Two-dimensional He⁺ in a trap and in an electric field of 800: bounding the electron's mean position along the axis from both sides by a moment bootstrap

An electron moves in the xz plane at distance r from a nucleus of charge 2 fixed at the origin. A harmonic trap of frequency 100 is centred on the origin. An electric field of 800 is parallel to z. E is the ground-state energy. In atomic units
  H = −∇²/2 + V, with V = −2/r + 800z + 5000r².
Take it as known from a trial state that E ≤ 38.4063. The trial state's other means are not bounds, however. The task is to bound the electron's mean position along the axis in the exact state, without a basis set.

The configurations are |z| ≤ r. The lowest state is unique and has no nodes, so it is a function of r and z. With Δ = ∇²,
  |∇r|² = 1, |∇z|² = 1, ∇r·∇z = z/r, Δr = 1/r, Δz = 0.
The quantity to bound is the mean of O = z. In the trial state, which comes from a large variational calculation, this mean is about −0.061 (computed).

Let ψ be the lowest state, ⟨X⟩ the mean of X with weight |ψ|², and g = ∇ ln ψ. For any function f, ⟨f(H − E)⟩ = 0, which after integrating by parts reads
  ⟨f|g|²/2 + f(V − E) − Δf/4⟩ = 0.
For any vector field Y, integrating by parts gives
  ⟨Y·g + div Y/2⟩ = 0,
where div(h∇v) = ∇h·∇v + hΔv. Here Y and ∇f must stay bounded near the charges, have no jumps, and grow at most like a power, so that no boundary term is left. The bootstrap keeps a few of these identities, forgets that they come from a wave function, and allows any probability distribution of the configuration and of g that satisfies them. The bound is the most extreme mean of any allowed distribution. An identity that this distribution already satisfies can't improve it alone. One that it violates may not either, if other distributions tie with it. To prove a bound, add the identities with multipliers, so that f and Y become sums, and κ multiplies the virial theorem, ⟨|g|²/2 − V′/2⟩ = 0, where V′ is the derivative of V with respect to a dilation, which multiplies each term by its degree in length. Completing the square in g gives
  ⟨f(V − E) − κV′/2 − Δf/4 + div Y/2 − |Y|²/(2(f + κ))⟩ ≤ 0, provided that f ≥ 0 and f + κ ≥ 0.
As f ≥ 0, this stays true with E raised to 38.4063. Call the function in these brackets U. Then if O + U ≥ C everywhere, ⟨O⟩ ≥ C, and if O − U ≤ C everywhere, ⟨O⟩ ≤ C. “Proved” means that this was verified rigorously for all configurations by Bernstein subdivision. Proved bounds are rounded outwards. Limits are for ε → 0⁺, and a vanishing probability can still add to a mean that is large there. The distributions are rounded, so they meet even the kept identities only to within about 3% of their terms.

Each round scans a list of 27 simple identities (26 for the upper bound) for single additions, taking each f with its matching Y. It also looks for groups, by adding all the identities up to some degree and, if they gain, dropping the least useful in turn. It sets aside additions that gain too little, are numerically doubtful, or would bring more than 6 new identities or 14 in all. Of the rest it keeps the one with the largest estimate of ln(old gap/new gap)/(n + 1), even if another has a better bound. Here n is the number of identities added, and the gap is to the trial state's mean of O. Any other additions shown are picked afterwards, and only if their bounds are worse and don't nearly tie. The tests on the distributions also come afterwards, and play no part in the choice.

First the lower bound. Start with (1) and (2):
  (1) f = 1: ⟨|g|²⟩/2 − 2⟨1/r⟩ + 800⟨z⟩ + 5000⟨r²⟩ − E = 0.
  (2) Y = ∇r: ⟨∇r·g⟩ + ⟨1/r⟩/2 = 0.
With f = 0.0007 and Y = 0.003∇r, ⟨O⟩ ≥ −0.207 is proved.

Round 1. Some of the candidate identities:
  (3) Y = ∇z: ⟨∇z·g⟩ = 0.
  (4) Y = r∇r: ⟨r∇r·g⟩ + 1 = 0.
  (5) f = z: ⟨z|g|²⟩/2 − 2⟨z/r⟩ + 800⟨z²⟩ + 5000⟨r²z⟩ − E⟨z⟩ = 0.
  (6) Y = z∇r: ⟨z∇r·g⟩ + ⟨z/r⟩ = 0.
  (7) Y = z∇z: ⟨z∇z·g⟩ + 1/2 = 0.
Adding identities to those kept so far would give (computed):
  (3) and (4): ⟨O⟩ ≥ −0.122
  (5) and (6): no gain (meaning under about 1% of what is left to gain)
  (3): ⟨O⟩ ≥ −0.175
  (7): no gain
  (4): no gain
Keep (3) and (4). With f = 0.0019 and Y = (0.008 + 0.14r)∇r + 0.02∇z, ⟨O⟩ ≥ −0.124 is proved.

Round 2. Some of the candidate identities:
  (8) Y = r∇z: ⟨r∇z·g⟩ + ⟨z/r⟩/2 = 0.
  (9) The virial theorem, from ⟨[H, G]⟩ = 0 for the generator G of dilations: ⟨|g|²⟩/2 − ⟨1/r⟩ − 400⟨z⟩ − 5000⟨r²⟩ = 0.
Adding identities to those kept so far would give (computed):
  (8): ⟨O⟩ ≥ −0.107
  (5) and (6): ⟨O⟩ ≥ −0.115
  (9): ⟨O⟩ ≥ −0.115
Keep (8). With f = 0.0028 and Y = (0.0112 + 0.23r)∇r + (0.025 + 0.04r)∇z, ⟨O⟩ ≥ −0.108 is proved.

Round 3. Some of the candidate identities:
  (10) f = r²: ⟨r²|g|²⟩/2 − 1 − 2⟨r⟩ + 800⟨r²z⟩ + 5000⟨r⁴⟩ − E⟨r²⟩ = 0.
  (11) Y = r²∇r: ⟨r²∇r·g⟩ + 3⟨r⟩/2 = 0.
Adding identities to those kept so far would give (computed):
  (10) and (11): ⟨O⟩ ≥ −0.078
  (9): ⟨O⟩ ≥ −0.102
  (7): ⟨O⟩ ≥ −0.106
  (5) and (6): ⟨O⟩ ≥ −0.106
Keep (10) and (11). Leaving one of them out would give, for example (computed):
  (10) alone: no gain
With f = 0.00315 + 0.04r² and Y = (0.014 + 0.17r + 1.4r²)∇r + (0.023 + 0.11r)∇z, ⟨O⟩ ≥ −0.0787 is proved.

Round 4. Some of the candidate identities:
  (12) f = r: ⟨r|g|²⟩/2 − ⟨1/r⟩/4 − 2 + 800⟨rz⟩ + 5000⟨r³⟩ − E⟨r⟩ = 0.
Adding identities to those kept so far would give (computed):
  (5) and (6): ⟨O⟩ ≥ −0.0779
  (7): no gain
  (9): no gain
  (5), (7), (9) and (12): ⟨O⟩ ≥ −0.0694
Keep (5), (7), (9) and (12). Leaving one of them out would give, for example (computed):
  (5), (7) and (9) alone: ⟨O⟩ ≥ −0.0774
  (5), (7) and (12) alone: ⟨O⟩ ≥ −0.0743
With f = 0.003007 + 0.03r + 0.0026z + 0.007r², Y = (0.0296 + 0.247r + 3.2r²)∇r + (0.0239 + 0.352r + 0.04z)∇z and κ = 0.0011, ⟨O⟩ ≥ −0.0697 is proved.

Now the upper bound. Start with (1) and (2).
With f = 0.0012 and Y = 0.01∇r, ⟨O⟩ ≤ 0.026 is proved.
The allowed distribution with the largest ⟨O⟩ is about this one (computed), which no wave function has:
  probability 0.786 at r = 0.061, z = 0.015 (at 76° to +z), with g = −8.33∇r
  probability 0.2 at r = 0.06, z = 0.058 (at 15° to +z), with g = −8.33∇r
  probability 0.014 at r = 0.06, z = 0.04 (at 48° to +z), with g = −8.33∇r

Round 1. Some of the candidate identities, tested on this distribution with E = 38.4063:
  (9) as above.
    Here the left side is 34.7 − 16.5 − 9.6 − 18.5 ≈ −9.9.
  (4) as above.
    Here the left side is −0.51 + 1.00 ≈ 0.49.
  (5) as above.
    Here the left side is 0.831 − 0.792 + 0.698 + 0.438 − 0.920 ≈ 0.255.
  (6) as above.
    Here the left side is −0.200 + 0.396 ≈ 0.196.
  (8) as above.
    Here the left side is −0.200 + 0.198 ≈ −0.002.
Adding identities to those kept so far would give (computed):
  (9): ⟨O⟩ ≤ 0.023
  (4): ⟨O⟩ ≤ −0.024
  (5) and (6): ⟨O⟩ ≤ 0.022
  (8): no gain
Keep (4). With f = 0.00125 and Y = (0.005 + 0.1r)∇r, ⟨O⟩ ≤ −0.024 is proved.
The allowed distribution with the largest ⟨O⟩ is about this one (computed), which no wave function has:
  probability 0.93 at r = 0.09, z = −0.03 (at 109° to +z), with g = −11.2∇r
  probability 0.07 at r = 0.09, z = 0.03 (at 71° to +z), with g = −11.2∇r
  probability 11ε at r = ε, z = ε (at the origin, along +z), with g = −4∇r

Round 2. Some of the candidate identities, tested on this distribution with E = 38.4063:
  (8) as above.
    Here the left side is 0.289 − 0.143 ≈ 0.146.
  (9) as above.
    Here the left side is 62.7 − 22.1 + 10.3 − 40.5 ≈ 10.4.
  (7) as above.
    Here the left side is −0.112 + 0.500 ≈ 0.388.
  (3) as above.
    Here the left side is 3.21.
Adding identities to those kept so far would give (computed):
  (8): no gain
  (9): ⟨O⟩ ≤ −0.025
  (7): no gain
  (3): ⟨O⟩ ≤ −0.030
Keep (3). With f = 0.00205 and Y = (0.0082 + 0.16r)∇r + 0.005∇z, ⟨O⟩ ≤ −0.029 is proved.
One more round was tried, but did not end in a better proved bound.

Together, −0.0697 ≤ ⟨O⟩ ≤ −0.029.